Bounds from concavity in the t–J model on a two-dimensional net with four-rings, 10-rings and three sites per cell at n = 1/3

Spin-½ electrons move on an infinite two-dimensional lattice with sites A, B and C in each cell, and the operators c are projected so that no site is doubly occupied. Each cell's bonds, with the far end's cell offset in brackets, are of four types:
  α: A–B
  β: B–C
  γ: A–A(0,1)
  δ: B–C(1,1), C–B(1,1)
Coordination numbers are 3 for A and C, and 4 for B.

  H = Σ_bonds [−t T_ij + J(S_i·S_j − (1/4) n_i n_j)],

with T_ij = Σ_σ (c†_iσ c_jσ + h.c.), n_i = n_i↑ + n_i↓ and S_i the spin at i. Here t = 1 and J = 1.5. There are n = 1/3 electrons per site, or 1 per cell, and e is the ground-state energy per site. What do energy bounds at other values of J prove about w = ⟨∂H/∂J⟩ per site, in any ground state at J = 1.5?

Bounds on e and w are rounded outwards (lower ones down, upper ones up). Gaps come from the printed numbers.

Here w = (1/3)⟨S_i·S_j on α bonds⟩ − (1/12)⟨n_i n_j on α bonds⟩ + (1/3)⟨S_i·S_j on β bonds⟩ − (1/12)⟨n_i n_j on β bonds⟩ + (1/3)⟨S_i·S_j on γ bonds⟩ − (1/12)⟨n_i n_j on γ bonds⟩ + (2/3)⟨S_i·S_j on δ bonds⟩ − (1/6)⟨n_i n_j on δ bonds⟩, averaged over equivalent terms. The ground state at J = 1.5 is a trial state at any other J, so e(J) ≤ e(1.5) + (J − 1.5)w. A lower bound at a larger J therefore limits w from below, and one at a smaller J from above.

Lower bounds come from Anderson's argument. In a symmetry-averaged state equivalent terms have equal means, so one cell of H − μ Σ n_i has the same mean as any cluster operator h with the same total coefficient for each type of term. That mean is at least the lowest level of h over all particle numbers. The coefficients are optimized on the sites A00 B00 C00 A01 C11, and then on B00 C00 A10 A11 B11 C11 A12 B22 C22 B33, there with T_ij and S_i·S_j allowed on further pairs, in 8 s a point. Sites are named by position, so B10 is site B of cell (1,0). Upper bounds are from mean-field states or strips in matrix-product states of bond dimension up to 64. The gap between the two is given relative to the energy that the upper bound gains over uncorrelated sites, filled at random.

At J = 1.5, with sites numbered from 1 as listed, the coefficients on five sites, at μ = −2.9, round to
  h = −T_12 − T_23 − T_14 − 2 T_25 + 1.5 S_1·S_2 + 1.5 S_2·S_3 + 1.5 S_1·S_4 + 3 S_2·S_5 − 0.375 n_1 n_2 − 0.375 n_2 n_3 − 0.375 n_1 n_4 − 0.75 n_2 n_5 + 1.98 n_1 + 0.92 n_4 + 2.9 n_2 + 0.94 n_3 + 1.96 n_5.
With 0, 1, 2, … electrons the lowest levels are about 0.00, −0.319, −0.318, 0.28, 1.30, 3.16. The proved minimum gives e ≥ [−0.3193 − 2.9]/3 ≥ −1.074. A separate certificate, not shown, has less rounded coefficients, and its own minimum over all particle numbers gives −1.073.

At J = 3, the coefficients on five sites, at μ = −3.99, round to
  h = −T_12 − T_23 − T_14 − 2 T_25 + 3 S_1·S_2 + 3 S_2·S_3 + 3 S_1·S_4 + 6 S_2·S_5 − 0.75 n_1 n_2 − 0.75 n_2 n_3 − 0.75 n_1 n_4 − 1.5 n_2 n_5 + 3.23 n_1 + 0.76 n_4 + 3.99 n_2 + 0.98 n_3 + 3.01 n_5.
The levels are about 0.000, 0.24, −0.006, 0.28, 0.43, 0.90. The proved minimum gives e ≥ [−0.0057 − 3.99]/3 ≥ −1.332.

The table's other lower bounds, including all those on 10 sites, come from separate certificates that are not shown. Unless stated otherwise, what follows uses the better lower bound in each row.
J | lower bound, 5 sites | lower bound, 10 sites | upper bound | uncorrelated sites | gap
0 | −0.976 | −0.832 | – | – | –
0.375 | −0.995 | −0.855 | – | – | –
0.75 | −1.017 | −0.881 | −0.730 | −0.035 | 22%
1.125 | −1.043 | −0.909 | – | – | –
1.5 | −1.073 | −0.941 | −0.795 | −0.069 | 20%
2.25 | −1.168 | −1.018 | – | – | –
3 | −1.332 | −1.122 | −0.964 | −0.139 | 19%
4.5 | −1.846 | −1.564 | – | – | –
6 | −2.461 | −2.085 | – | – | –

The chords from J = 1.5 are:
  to 0: w ≤ (−0.795 + 0.832)/1.5 ≤ 0.025
  to 0.375: w ≤ (−0.795 + 0.855)/1.125 ≤ 0.054
  to 0.75: w ≤ (−0.795 + 0.881)/0.75 ≤ 0.115
  to 1.125: w ≤ (−0.795 + 0.909)/0.375 ≤ 0.304
  to 2.25: w ≥ (−1.018 + 0.795)/0.75 ≥ −0.298
  to 3: w ≥ (−1.122 + 0.795)/1.5 ≥ −0.218
  to 4.5: w ≥ (−1.564 + 0.795)/3 ≥ −0.257
  to 6: w ≥ (−2.085 + 0.795)/4.5 ≥ −0.287
So −0.218 ≤ w ≤ 0.025, from J = 3 and 0. The trial state has −0.094 (uncertified). With five sites the range is −0.351 to 0.121. The short chord to 2.25 is not the best, and over so small a step the gap 0.146 amounts to 0.19 in w.

At J = 0.75 the best chords go to 3 and 0: w ≥ (−1.122 + 0.730)/2.25 ≥ −0.175 and w ≤ (−0.730 + 0.832)/0.75 ≤ 0.136, against −0.077 in the trial state.
At J = 3 the best chords go to 6 and 0: w ≥ (−2.085 + 0.964)/3 ≥ −0.374 and w ≤ (−0.964 + 0.832)/3 ≤ −0.044, against −0.133 in the trial state.
These two ranges overlap, so they do not prove that w changes at all. Concavity also fills in the table: e(1.875) is at least the average of −0.941 and −1.018, so at least −0.980, and at most −0.795 + 0.375 × (0.025) ≤ −0.785.